Three-index inequalities that P, Q and G leave violated

Example 1: the molecule C₃H₅FOS (SMILES FCOCC=S), in STO-3G

The molecule C₃H₅FOS (SMILES FCOCC=S, with its heavy atoms numbered from the left). Its nuclei are fixed at these points, in Å:
F 0.122 −1.323 −1.604
C2 −0.347 −0.103 −2.038
O 0.272 0.933 −1.397
C4 −0.094 1.104 −0.039
C5 0.48 0.073 0.876
S −0.155 −0.291 2.31
H7 −0.102 −0.03 −3.103
H8 −1.437 −0.127 −1.872
H9 −1.187 1.144 0.071
H10 0.313 2.084 0.241
H11 1.381 −0.421 0.526
We keep 36 electrons in 29 localized RHF/STO-3G orbitals, and freeze 20 core electrons. Filled in Hartree–Fock: 1 = s(F), 2 = p(F), 3 = p′(F), 4 = σ(F–C2), 5 = σ(C2–O), 6 = σ(C2–H7), 7 = σ(C2–H8), 8 = sp(O), 9 = p(O), 10 = σ(O–C4), 11 = σ(C4–C5), 12 = σ(C4–H9), 13 = σ(C4–H10), 14 = σ(C5–S), 15 = π(C5–S), 16 = σ(C5–H11), 17 = s(S), 18 = p(S). Empty: 19 = σ*(F–C2), 20 = σ*(C2–O), 21 = σ*(C2–H7), 22 = σ*(C2–H8), 23 = σ*(O–C4), 24 = σ*(C4–C5), 25 = σ*(C4–H9), 26 = σ*(C4–H10), 27 = σ*(C5–S), 28 = π*(C5–S), 29 = σ*(C5–H11).

H is the Hamiltonian in these orbitals, defined by its integrals rounded to doubles, and E₀ is its lowest singlet energy, in this finite basis and not the continuum. Energies are in millihartree, measured from the Hartree–Fock energy, rounded to −680.11641 hartree. Hartree–Fock means the solution that our iterations reach, which need not be the lowest. Bounds are proved, rounding errors included, and other numbers are only computed. The bounds are rounded outwards, and the windows between them come from the printed numbers. A solve can stop short of its optimum, usually by under 0.1 millihartree, so two solves of the same program can differ slightly.

A lower bound L comes from a semidefinite program that writes H − L as a sum of squares, plus terms that vanish at this electron number and spin. The P, Q and G conditions supply the squares O†O in which O is a sum of terms a_p a_q (P), of terms a†_p a†_q (Q), or of terms a†_p a_q and a constant (G). The T2′ condition supplies (C + u)†(C + u) + (C + v)(C + v)†, whose three-body parts cancel. Here C is a sum of cubic terms a†_p a_q a_r, and u and v are sums of single annihilators. The T1 condition supplies C†C + CC† with C a sum of terms a_p a_q a_r. For a singlet, T1 and T2′ each split by the spin of C, into a doublet and a quartet part. The quartet part of T2′ has no u or v, so it is plain T2. The dual program minimizes the energy over one- and two-electron density matrices that give the vanishing terms a zero mean and no allowed square a negative one. No real state need have these relaxed density matrices. A square's mean is a quadratic form in its coefficients, so each condition says that this form's matrix has no negative eigenvalue. To write it, we normal-order the terms with respect to Hartree–Fock, and count distinct products of spin-orbital operators as orthonormal.

An upper bound comes from a trial state, for which we try two or more choices of orbitals and starting point, suggested by a rough solve with the whole T2′ doublet, and keep the most promising. Apart from the bound, we compute the state's second-order perturbation correction, from a random sample of its terms if there are too many to sum.

A selected-CI trial state of about 500,000 determinants in localized orbitals gives E₀ ≤ −321.1, and second-order perturbation theory would lower its energy by 3.2. P, Q and G give E₀ ≥ −433.3, so the window between the bounds is 112.2 wide.

We show by hand that no state has the relaxed density matrices of P, Q and G. Any C that is cubic in creators and annihilators has {C†, C} = C†C + CC† ≥ 0, and this anticommutator is at most a two-electron operator. To find short C that violate it, we take the terms that weigh most in the lowest eigenvectors of the T1 and T2 matrices, up to 900 for each spin and symmetry, and run a beam search over sums of up to four of them. Here are a few, picked for both violation and variety, with their coefficients rounded to integers. Spin orbitals are written as an orbital's number and a spin, n is a†a, and means are in thousandths. Everything is real, so ⟨{B†, A}⟩ = ⟨{A†, B}⟩.

Inequality 1 is of type T1, on 15 = π(C5–S) and 28 = π*(C5–S).
Let C = a28↑ a15↑ a28↓.
{C†, C} = 1 − n15↑ − n28↑ − n28↓ + n15↑ n28↑ + n15↑ n28↓ + n28↑ n28↓
operator | trial state | relaxed
n15↑ | 929.0 | 921.1
n28↑ | 72.5 | 112.6
n28↓ | 72.5 | 112.6
n15↑ n28↑ | 4.9 | 36.6
n15↑ n28↓ | 11.2 | 40.4
n28↑ n28↓ | 60.8 | 63.8
At the relaxed density matrices:
⟨{C†, C}⟩ = 1000 − 921.1 − 112.6 − 112.6 + 36.6 + 40.4 + 63.8 = −5.5
That is negative, where the trial state gives 2.9. Imposing T1 on this triple of orbitals, with every choice of spins, raises the lower bound by 0.09.

Inequality 2 is of type T2, on 14 = σ(C5–S), 27 = σ*(C5–S) and 28 = π*(C5–S).
Let A = a†27↓ a28↑ a27↑ and B = a†14↓ a28↑ a14↑.
{A†, A} = n27↓ + n27↑ n28↑ − n27↑ n27↓ − n27↓ n28↑
{B†, B} = n14↓ + n14↑ n28↑ − n14↑ n14↓ − n14↓ n28↑
{A†, B} = −a†27↑ a†14↓ a27↓ a14↑
operator | trial state | relaxed
n27↓ | 15.0 | 20.0
n27↑ n28↑ | 2.9 | 5.6
n27↑ n27↓ | 6.1 | 12.1
n27↓ n28↑ | 6.4 | 13.5
a†27↑ a†14↓ a27↓ a14↑ | 5.0 | 5.6
n14↓ | 987.9 | 983.3
n14↑ n28↑ | 69.3 | 106.7
n14↑ n14↓ | 979.8 | 975.3
n14↓ n28↑ | 67.5 | 103.5
At the relaxed density matrices:
⟨{A†, A}⟩ = 20.0 + 5.6 − 12.1 − 13.5 = 0.0
⟨{B†, B}⟩ = 983.3 + 106.7 − 975.3 − 103.5 = 11.2
⟨{A†, B}⟩ = −5.6
Take C = 2A + B. Then ⟨{C†, C}⟩ = 4·0.0 + 11.2 − 4·5.6 = −11.2.
That is negative, where the trial state gives 11.5. Imposing T2′ on these triples of orbitals, with every choice of spins and any u and v, raises the lower bound by 0.11.

Inequality 3 is of type T1, on 12 = σ(C4–H9), 13 = σ(C4–H10), 26 = σ*(C4–H10) and 28 = π*(C5–S).
Let A = a28↑ a26↑ a13↑ and B = a28↑ a26↑ a12↑.
{A†, A} = 1 − n13↑ − n26↑ − n28↑ + n13↑ n26↑ + n13↑ n28↑ + n26↑ n28↑
{B†, B} = 1 − n12↑ − n26↑ − n28↑ + n12↑ n26↑ + n12↑ n28↑ + n26↑ n28↑
{A†, B} = −a†13↑ a12↑ + n26↑ a†13↑ a12↑ + n28↑ a†13↑ a12↑
operator | trial state | relaxed
n13↑ | 988.4 | 982.9
n26↑ | 11.8 | 18.6
n28↑ | 72.5 | 112.6
n13↑ n26↑ | 1.9 | 2.6
n13↑ n28↑ | 71.2 | 102.4
n26↑ n28↑ | 0.9 | 7.8
a†13↑ a12↑ | 1.3 | 1.1
n26↑ a†13↑ a12↑ | 0.7 | 1.0
n28↑ a†13↑ a12↑ | 0.3 | 3.0
n12↑ | 988.7 | 983.2
n12↑ n26↑ | 11.3 | 12.0
n12↑ n28↑ | 71.5 | 105.0
At the relaxed density matrices:
⟨{A†, A}⟩ = 1000 − 982.9 − 18.6 − 112.6 + 2.6 + 102.4 + 7.8 = −1.3
⟨{B†, B}⟩ = 1000 − 983.2 − 18.6 − 112.6 + 12.0 + 105.0 + 7.8 = 10.4
⟨{A†, B}⟩ = −1.1 + 1.0 + 3.0 = 2.9
Take C = 3A − B. Then ⟨{C†, C}⟩ = −9·1.3 + 10.4 − 6·2.9 = −18.7.
That is negative, where the trial state gives 24.2. Imposing T1 on these triples of orbitals, with every choice of spins, raises the lower bound by 0.02.

Inequality 4 is of type T2, on 16 = σ(C5–H11), 24 = σ*(C4–C5), 27 = σ*(C5–S) and 29 = σ*(C5–H11).
Let A = a†27↑ a29↑ a16↑ and B = a†24↑ a29↑ a16↑.
{A†, A} = n27↑ − n16↑ n27↑ + n16↑ n29↑ − n27↑ n29↑
{B†, B} = n24↑ − n16↑ n24↑ + n16↑ n29↑ − n24↑ n29↑
{A†, B} = a†24↑ a27↑ − n16↑ a†24↑ a27↑ − n29↑ a†24↑ a27↑
operator | trial state | relaxed
n27↑ | 15.01 | 19.99
n16↑ n27↑ | 14.35 | 13.77
n16↑ n29↑ | 2.14 | 1.07
n27↑ n29↑ | 0.37 | 6.93
a†24↑ a27↑ | −1.20 | −0.76
n16↑ a†24↑ a27↑ | −1.30 | −2.11
n29↑ a†24↑ a27↑ | −0.04 | 0.19
n24↑ | 12.57 | 19.54
n16↑ n24↑ | 11.96 | 13.19
n24↑ n29↑ | 0.23 | 6.79
At the relaxed density matrices:
⟨{A†, A}⟩ = 19.99 − 13.77 + 1.07 − 6.93 = 0.36
⟨{B†, B}⟩ = 19.54 − 13.19 + 1.07 − 6.79 = 0.63
⟨{A†, B}⟩ = −0.76 + 2.11 − 0.19 = 1.16
Take C = A − B. Then ⟨{C†, C}⟩ = 0.36 + 0.63 − 2·1.16 = −1.33.
That is negative, where the trial state gives 4.67. Imposing T2′ on these triples of orbitals, with every choice of spins and any u and v, raises the lower bound by 0.05.

Inequality 5 is of type T2, on 10 = σ(O–C4), 11 = σ(C4–C5), 15 = π(C5–S), 23 = σ*(O–C4), 24 = σ*(C4–C5) and 28 = π*(C5–S).
Let A = a†11↓ a24↑ a11↑, B = a†10↓ a23↑ a11↑ and D = a†15↓ a28↑ a11↑.
{A†, A} = n11↓ + n11↑ n24↑ − n11↑ n11↓ − n11↓ n24↑
{B†, B} = n10↓ + n11↑ n23↑ − n10↓ n11↑ − n10↓ n23↑
{D†, D} = n15↓ + n11↑ n28↑ − n11↑ n15↓ − n15↓ n28↑
{A†, B} = −a†24↑ a†10↓ a11↓ a23↑
{A†, D} = −a†24↑ a†15↓ a11↓ a28↑
{B†, D} = −a†23↑ a†15↓ a10↓ a28↑
operator | trial state | relaxed
n11↓ | 988.71 | 980.97
n11↑ n24↑ | 3.92 | 2.06
n11↑ n11↓ | 983.48 | 977.37
n11↓ n24↑ | 5.82 | 4.88
a†24↑ a†10↓ a11↓ a23↑ | 2.00 | 3.81
a†24↑ a†15↓ a11↓ a28↑ | 7.30 | 13.23
n10↓ | 986.55 | 980.89
n11↑ n23↑ | 15.13 | 14.56
n10↓ n11↑ | 975.87 | 968.54
n10↓ n23↑ | 6.84 | 10.27
a†23↑ a†15↓ a10↓ a28↑ | −1.02 | −0.47
n15↓ | 929.04 | 921.12
n11↑ n28↑ | 70.79 | 102.04
n11↑ n15↓ | 919.70 | 909.62
n15↓ n28↑ | 11.24 | 40.42
At the relaxed density matrices:
⟨{A†, A}⟩ = 980.97 + 2.06 − 977.37 − 4.88 = 0.78
⟨{B†, B}⟩ = 980.89 + 14.56 − 968.54 − 10.27 = 16.64
⟨{D†, D}⟩ = 921.12 + 102.04 − 909.62 − 40.42 = 73.12
⟨{A†, B}⟩ = −3.81
⟨{A†, D}⟩ = −13.23
⟨{B†, D}⟩ = 0.47
Take C = 5A + B + D. Then ⟨{C†, C}⟩ = 25·0.78 + 16.64 + 73.12 − 10·3.81 − 10·13.23 + 2·0.47 = −60.20.
That is negative, where the trial state gives 80.15. Imposing T2′ on these triples of orbitals, with every choice of spins and any u and v, raises the lower bound by 0.15.

Inequality 6 is of type T1, on 11 = σ(C4–C5), 12 = σ(C4–H9), 15 = π(C5–S), 24 = σ*(C4–C5), 27 = σ*(C5–S) and 28 = π*(C5–S).
Let A = a28↑ a24↑ a11↑, B = a28↑ a24↑ a12↑ and D = a27↑ a24↑ a15↑.
{A†, A} = 1 − n11↑ − n24↑ − n28↑ + n11↑ n24↑ + n11↑ n28↑ + n24↑ n28↑
{B†, B} = 1 − n12↑ − n24↑ − n28↑ + n12↑ n24↑ + n12↑ n28↑ + n24↑ n28↑
{D†, D} = 1 − n15↑ − n24↑ − n27↑ + n15↑ n24↑ + n15↑ n27↑ + n24↑ n27↑
{A†, B} = −a†11↑ a12↑ + n24↑ a†11↑ a12↑ + n28↑ a†11↑ a12↑
{A†, D} = a†11↑ a†28↑ a27↑ a15↑
{B†, D} = a†12↑ a†28↑ a27↑ a15↑
operator | trial state | relaxed
n11↑ | 988.71 | 980.97
n24↑ | 12.57 | 19.54
n28↑ | 72.55 | 112.64
n11↑ n24↑ | 3.92 | 2.06
n11↑ n28↑ | 70.79 | 102.04
n24↑ n28↑ | 1.14 | 7.52
a†11↑ a12↑ | 1.40 | 1.37
n24↑ a†11↑ a12↑ | 0.73 | 1.41
n28↑ a†11↑ a12↑ | 0.25 | 1.34
a†11↑ a†28↑ a27↑ a15↑ | 1.69 | 4.73
n12↑ | 988.71 | 983.25
n12↑ n24↑ | 11.95 | 12.78
n12↑ n28↑ | 71.51 | 105.03
a†12↑ a†28↑ a27↑ a15↑ | 0.30 | 0.58
n15↑ | 929.04 | 921.12
n27↑ | 15.01 | 19.99
n15↑ n24↑ | 10.86 | 12.60
n15↑ n27↑ | 10.92 | 12.92
n24↑ n27↑ | 0.43 | 7.55
At the relaxed density matrices:
⟨{A†, A}⟩ = 1000 − 980.97 − 19.54 − 112.64 + 2.06 + 102.04 + 7.52 = −1.53
⟨{B†, B}⟩ = 1000 − 983.25 − 19.54 − 112.64 + 12.78 + 105.03 + 7.52 = 9.90
⟨{D†, D}⟩ = 1000 − 921.12 − 19.54 − 19.99 + 12.60 + 12.92 + 7.55 = 72.42
⟨{A†, B}⟩ = −1.37 + 1.41 + 1.34 = 1.38
⟨{A†, D}⟩ = 4.73
⟨{B†, D}⟩ = 0.58
Take C = 8A − B − D. Then ⟨{C†, C}⟩ = −64·1.53 + 9.90 + 72.42 − 16·1.38 − 16·4.73 + 2·0.58 = −112.20.
That is negative, where the trial state gives 185.92. Imposing T1 on these triples of orbitals, with every choice of spins, raises the lower bound by 0.03.

Now we try longer operators. For each condition below we find the lowest eigenvector of its whole matrix at the relaxed density matrices of P, Q and G. We rank its cubic terms by their squared coefficient times their diagonal element's height above that eigenvalue. We take the highest, with every choice of spins on the same orbitals, and impose the condition on those alone, with any u and v for T2′. The eigenvalues are those of that smaller matrix, in thousandths. A negative eigenvalue is a violation, and any above −0.05 is shown as 0.

T1 doublet:
cubic terms | lowest eigenvalue | fifth | E₀ ≥ | gain
16 | −10.1 | 0 | −433.1 | 0.2
42 | −13.0 | 0 | −432.7 | 0.6
141 | −14.5 | −5.1 | −430.8 | 2.5
431 | −15.4 | −6.7 | −429.1 | 4.2
1404 | −15.8 | −9.1 | −421.1 | 12.2
3938 | −15.9 | −11.5 | −407.5 | 25.8
8120 (all) | −16.0 | −12.5 | −385.7 | 47.6

T1 quartet:
cubic terms | lowest eigenvalue | fifth | E₀ ≥ | gain
10 | −4.3 | 0 | −433.0 | 0.3
30 | −6.2 | 0 | −432.5 | 0.8
100 | −7.0 | −1.1 | −432.0 | 1.3
300 | −7.5 | −2.7 | −431.0 | 2.3
1000 | −7.7 | −4.2 | −428.7 | 4.6
3654 (all) | −7.8 | −5.8 | −418.5 | 14.8

T2′ doublet:
cubic terms | lowest eigenvalue | fifth | E₀ ≥ | gain
16 | 0 | 0 | −433.3 | 0.0
46 | −8.0 | 0 | −432.6 | 0.7
152 | −18.7 | −2.7 | −428.1 | 5.2
492 | −28.2 | −9.8 | −413.5 | 19.8
1588 | −36.5 | −19.4 | −393.6 | 39.7
4532 | −42.3 | −25.9 | −368.3 | 65.0
24389 (all) | −45.9 | −38.4 | −327.8 | 105.5

Example 2: the cation CH₃FNO⁺ (SMILES [CH2+]N(O)F) with its F–N–O–H7 dihedral at 180°, in STO-3G

The definitions and methods carry over from above, with every symbol now referring to this example.

The cation CH₃FNO⁺ (SMILES [CH2+]N(O)F), turned about its N–O bond so that the dihedral F–N–O–H7 is 180° (from 0°). Its nuclei are fixed at these points, in Å:
C 1.035 −0.299 −0.739
N 0.045 −0.004 −0.022
O 0.008 0.848 0.954
F −1.153 −0.603 −0.233
H5 0.941 −1.033 −1.531
H6 1.988 0.19 −0.558
H7 0.857 1.308 1.142
We keep 24 electrons in 19 localized RHF/STO-3G orbitals, and freeze 8 core electrons. Filled in Hartree–Fock: 1 = σ(C–N), 2 = π(C–N), 3 = σ(C–H5), 4 = σ(C–H6), 5 = σ(N–O), 6 = σ(N–F), 7 = sp(O), 8 = p(O), 9 = σ(O–H7), 10 = s(F), 11 = p(F), 12 = p′(F). Empty: 13 = σ*(C–N), 14 = π*(C–N), 15 = σ*(C–H5), 16 = σ*(C–H6), 17 = σ*(N–O), 18 = σ*(N–F), 19 = σ*(O–H7).

Energies are in millihartree, measured from the Hartree–Fock energy, rounded to −264.40786 hartree.

A selected-CI trial state of about 1 million determinants in localized orbitals gives E₀ ≤ −236.0, and second-order perturbation theory would lower its energy by 0.20. P, Q and G give E₀ ≥ −307.3, so the window between the bounds is 71.3 wide.

Inequality 1 is of type T1, on 3 = σ(C–H5), 14 = π*(C–N) and 15 = σ*(C–H5).
Let C = a15↑ a14↑ a3↓.
{C†, C} = 1 − n14↑ − n15↑ − n3↓ + n14↑ n15↑ + n3↓ n14↑ + n3↓ n15↑
operator | trial state | relaxed
n14↑ | 67.8 | 89.2
n15↑ | 10.5 | 15.8
n3↓ | 988.4 | 983.5
n14↑ n15↑ | 0.8 | 6.0
n3↓ n14↑ | 65.8 | 79.5
n3↓ n15↑ | 2.2 | 1.3
At the relaxed density matrices:
⟨{C†, C}⟩ = 1000 − 89.2 − 15.8 − 983.5 + 6.0 + 79.5 + 1.3 = −1.7
That is negative, where the trial state gives 2.1. Imposing T1 on this triple of orbitals, with every choice of spins, raises the lower bound by 0.05.

Inequality 2 is of type T2, on 9 = σ(O–H7), 14 = π*(C–N) and 19 = σ*(O–H7).
Let C = a†14↓ a19↑ a9↑.
{C†, C} = n14↓ + n9↑ n19↑ − n9↑ n14↓ − n14↓ n19↑
operator | trial state | relaxed
n14↓ | 67.79 | 89.17
n9↑ n19↑ | 2.46 | 4.78
n9↑ n14↓ | 66.40 | 82.22
n14↓ n19↑ | 1.53 | 13.16
At the relaxed density matrices:
⟨{C†, C}⟩ = 89.17 + 4.78 − 82.22 − 13.16 = −1.43
That is negative, where the trial state gives 2.32. Imposing T2′ on this triple of orbitals, with every choice of spins and any u and v, raises the lower bound by 0.02.

Inequality 3 is of type T1, on 2 = π(C–N), 3 = σ(C–H5), 14 = π*(C–N), 15 = σ*(C–H5) and 17 = σ*(N–O).
Let A = a15↑ a14↑ a3↑ and B = a17↑ a15↑ a2↑.
{A†, A} = 1 − n3↑ − n14↑ − n15↑ + n3↑ n14↑ + n3↑ n15↑ + n14↑ n15↑
{B†, B} = 1 − n2↑ − n15↑ − n17↑ + n2↑ n15↑ + n2↑ n17↑ + n15↑ n17↑
{A†, B} = −a†3↑ a†14↑ a17↑ a2↑
operator | trial state | relaxed
n3↑ | 988.43 | 983.53
n14↑ | 67.79 | 89.17
n15↑ | 10.50 | 15.78
n3↑ n14↑ | 65.75 | 80.11
n3↑ n15↑ | 1.60 | 0.95
n14↑ n15↑ | 0.76 | 6.04
a†3↑ a†14↑ a17↑ a2↑ | −1.80 | −5.32
n2↑ | 955.77 | 947.08
n17↑ | 19.24 | 25.67
n2↑ n15↑ | 9.55 | 10.56
n2↑ n17↑ | 17.79 | 18.02
n15↑ n17↑ | 0.25 | 7.35
At the relaxed density matrices:
⟨{A†, A}⟩ = 1000 − 983.53 − 89.17 − 15.78 + 80.11 + 0.95 + 6.04 = −1.38
⟨{B†, B}⟩ = 1000 − 947.08 − 15.78 − 25.67 + 10.56 + 18.02 + 7.35 = 47.40
⟨{A†, B}⟩ = 5.32
Take C = 6A − B. Then ⟨{C†, C}⟩ = −36·1.38 + 47.40 − 12·5.32 = −66.12.
That is negative, where the trial state gives 70.52. Imposing T1 on these triples of orbitals, with every choice of spins, raises the lower bound by 0.08.

Inequality 4 is of type T1, on 2 = π(C–N), 4 = σ(C–H6), 14 = π*(C–N) and 16 = σ*(C–H6).
Let A = a16↑ a4↑ a14↓ and B = a16↑ a2↑ a16↓.
{A†, A} = 1 − n4↑ − n16↑ − n14↓ + n4↑ n16↑ + n4↑ n14↓ + n14↓ n16↑
{B†, B} = 1 − n2↑ − n16↑ − n16↓ + n2↑ n16↑ + n2↑ n16↓ + n16↑ n16↓
{A†, B} = a†4↑ a†14↓ a16↓ a2↑
operator | trial state | relaxed
n4↑ | 988.23 | 983.32
n16↑ | 10.73 | 16.07
n14↓ | 67.79 | 89.17
n4↑ n16↑ | 1.63 | 0.99
n4↑ n14↓ | 65.77 | 79.48
n14↓ n16↑ | 2.08 | 7.84
a†4↑ a†14↓ a16↓ a2↑ | −6.24 | −10.08
n2↑ | 955.77 | 947.08
n16↓ | 10.73 | 16.07
n2↑ n16↑ | 9.76 | 10.49
n2↑ n16↓ | 9.78 | 10.58
n16↑ n16↓ | 7.74 | 13.72
At the relaxed density matrices:
⟨{A†, A}⟩ = 1000 − 983.32 − 16.07 − 89.17 + 0.99 + 79.48 + 7.84 = −0.25
⟨{B†, B}⟩ = 1000 − 947.08 − 16.07 − 16.07 + 10.49 + 10.58 + 13.72 = 55.57
⟨{A†, B}⟩ = −10.08
Take C = 5A + B. Then ⟨{C†, C}⟩ = −25·0.25 + 55.57 − 10·10.08 = −51.48.
That is negative, where the trial state gives 55.90. Imposing T1 on these triples of orbitals, with every choice of spins, raises the lower bound by 0.06.

Inequality 5 is of type T2, on 2 = π(C–N), 3 = σ(C–H5), 4 = σ(C–H6), 14 = π*(C–N) and 15 = σ*(C–H5).
Let A = a†3↓ a15↓ a3↑, B = a†4↓ a15↓ a3↑ and D = a†2↓ a14↓ a3↑.
{A†, A} = n3↓ − n3↑ n3↓ + n3↑ n15↓ − n3↓ n15↓
{B†, B} = n4↓ − n3↑ n4↓ + n3↑ n15↓ − n4↓ n15↓
{D†, D} = n2↓ − n2↓ n3↑ + n3↑ n14↓ − n2↓ n14↓
{A†, B} = a†4↓ a3↓ − n3↑ a†4↓ a3↓ − n15↓ a†4↓ a3↓
{A†, D} = −a†2↓ a†15↓ a14↓ a3↓
{B†, D} = −a†2↓ a†15↓ a14↓ a4↓
operator | trial state | relaxed
n3↓ | 988.43 | 983.53
n3↑ n3↓ | 984.86 | 982.36
n3↑ n15↓ | 2.20 | 1.32
n3↓ n15↓ | 1.60 | 0.95
a†4↓ a3↓ | 0.59 | 0.00
n3↑ a†4↓ a3↓ | 0.21 | 0.53
n15↓ a†4↓ a3↓ | 0.46 | 0.69
a†2↓ a†15↓ a14↓ a3↓ | −6.35 | −8.88
n4↓ | 988.23 | 983.32
n3↑ n4↓ | 977.46 | 972.73
n4↓ n15↓ | 9.94 | 10.09
a†2↓ a†15↓ a14↓ a4↓ | −1.21 | −3.21
n2↓ | 955.77 | 947.08
n2↓ n3↑ | 945.70 | 937.71
n3↑ n14↓ | 65.82 | 79.47
n2↓ n14↓ | 26.68 | 39.48
At the relaxed density matrices:
⟨{A†, A}⟩ = 983.53 − 982.36 + 1.32 − 0.95 = 1.54
⟨{B†, B}⟩ = 983.32 − 972.73 + 1.32 − 10.09 = 1.82
⟨{D†, D}⟩ = 947.08 − 937.71 + 79.47 − 39.48 = 49.36
⟨{A†, B}⟩ = 0.00 − 0.53 − 0.69 = −1.22
⟨{A†, D}⟩ = 8.88
⟨{B†, D}⟩ = 3.21
Take C = 4A + 3B − D. Then ⟨{C†, C}⟩ = 16·1.54 + 9·1.82 + 49.36 − 24·1.22 − 8·8.88 − 6·3.21 = −29.20.
That is negative, where the trial state gives 83.22. Imposing T2′ on these triples of orbitals, with every choice of spins and any u and v, raises the lower bound by 0.21.

Inequality 6 is of type T1, on 3 = σ(C–H5), 4 = σ(C–H6), 13 = σ*(C–N), 14 = π*(C–N), 15 = σ*(C–H5) and 16 = σ*(C–H6).
Let A = a16↑ a14↑ a4↑, B = a16↑ a14↑ a3↑, D = a15↑ a14↑ a4↑ and F = a14↑ a13↑ a3↑.
{A†, A} = 1 − n4↑ − n14↑ − n16↑ + n4↑ n14↑ + n4↑ n16↑ + n14↑ n16↑
{B†, B} = 1 − n3↑ − n14↑ − n16↑ + n3↑ n14↑ + n3↑ n16↑ + n14↑ n16↑
{D†, D} = 1 − n4↑ − n14↑ − n15↑ + n4↑ n14↑ + n4↑ n15↑ + n14↑ n15↑
{F†, F} = 1 − n3↑ − n13↑ − n14↑ + n3↑ n13↑ + n3↑ n14↑ + n13↑ n14↑
{A†, B} = −a†4↑ a3↑ + n14↑ a†4↑ a3↑ + n16↑ a†4↑ a3↑
{A†, D} = −a†16↑ a15↑ + n4↑ a†16↑ a15↑ + n14↑ a†16↑ a15↑
{A†, F} = −a†4↑ a†16↑ a13↑ a3↑
{B†, D} = a†3↑ a†16↑ a15↑ a4↑
{B†, F} = a†16↑ a13↑ − n3↑ a†16↑ a13↑ − n14↑ a†16↑ a13↑
{D†, F} = −a†4↑ a†15↑ a13↑ a3↑
operator | trial state | relaxed
n4↑ | 988.2 | 983.3
n14↑ | 67.8 | 89.2
n16↑ | 10.7 | 16.1
n4↑ n14↑ | 65.7 | 80.2
n4↑ n16↑ | 1.6 | 1.0
n14↑ n16↑ | 0.8 | 6.3
a†4↑ a3↑ | 0.6 | 0.0
n14↑ a†4↑ a3↑ | −0.6 | −2.5
n16↑ a†4↑ a3↑ | 0.5 | 0.8
a†16↑ a15↑ | 0.3 | 0.3
n4↑ a†16↑ a15↑ | 0.1 | −0.5
n14↑ a†16↑ a15↑ | 0.0 | −0.6
a†4↑ a†16↑ a13↑ a3↑ | 0.2 | 0.8
n3↑ | 988.4 | 983.5
n3↑ n14↑ | 65.7 | 80.1
n3↑ n16↑ | 10.1 | 10.3
a†3↑ a†16↑ a15↑ a4↑ | −3.8 | −5.2
a†16↑ a13↑ | 0.8 | 0.3
n3↑ a†16↑ a13↑ | 1.0 | 2.0
n14↑ a†16↑ a13↑ | 0.0 | 0.8
n15↑ | 10.5 | 15.8
n4↑ n15↑ | 9.9 | 10.1
n14↑ n15↑ | 0.8 | 6.0
a†4↑ a†15↑ a13↑ a3↑ | 0.1 | 0.5
n13↑ | 10.1 | 15.1
n3↑ n13↑ | 9.3 | 8.9
n13↑ n14↑ | 1.9 | 3.4
At the relaxed density matrices:
⟨{A†, A}⟩ = 1000 − 983.3 − 89.2 − 16.1 + 80.2 + 1.0 + 6.3 = −1.1
⟨{B†, B}⟩ = 1000 − 983.5 − 89.2 − 16.1 + 80.1 + 10.3 + 6.3 = 7.9
⟨{D†, D}⟩ = 1000 − 983.3 − 89.2 − 15.8 + 80.2 + 10.1 + 6.0 = 8.0
⟨{F†, F}⟩ = 1000 − 983.5 − 15.1 − 89.2 + 8.9 + 80.1 + 3.4 = 4.6
⟨{A†, B}⟩ = 0.0 − 2.5 + 0.8 = −1.7
⟨{A†, D}⟩ = −0.3 − 0.5 − 0.6 = −1.4
⟨{A†, F}⟩ = −0.8
⟨{B†, D}⟩ = −5.2
⟨{B†, F}⟩ = 0.3 − 2.0 − 0.8 = −2.5
⟨{D†, F}⟩ = −0.5
Take C = 2A + B + D + F. Then ⟨{C†, C}⟩ = −4·1.1 + 7.9 + 8.0 + 4.6 − 4·1.7 − 4·1.4 − 4·0.8 − 2·5.2 − 2·2.5 − 2·0.5 = −15.9.
That is negative, where the trial state gives 23.2. Imposing T1 on these triples of orbitals, with every choice of spins, raises the lower bound by 0.16.

Now we try longer operators.

T2′ doublet:
cubic terms | lowest eigenvalue | fifth | E₀ ≥ | gain
15 | 0 | 0 | −307.3 | 0.0
47 | −8.4 | 0 | −306.9 | 0.4
158 | −20.2 | −1.9 | −303.8 | 3.5
458 | −27.9 | −7.6 | −289.9 | 17.4
1449 | −33.5 | −18.4 | −262.9 | 44.4
3602 | −35.1 | −27.5 | −242.2 | 65.1
6859 (all) | −35.1 | −30.0 | −239.0 | 68.3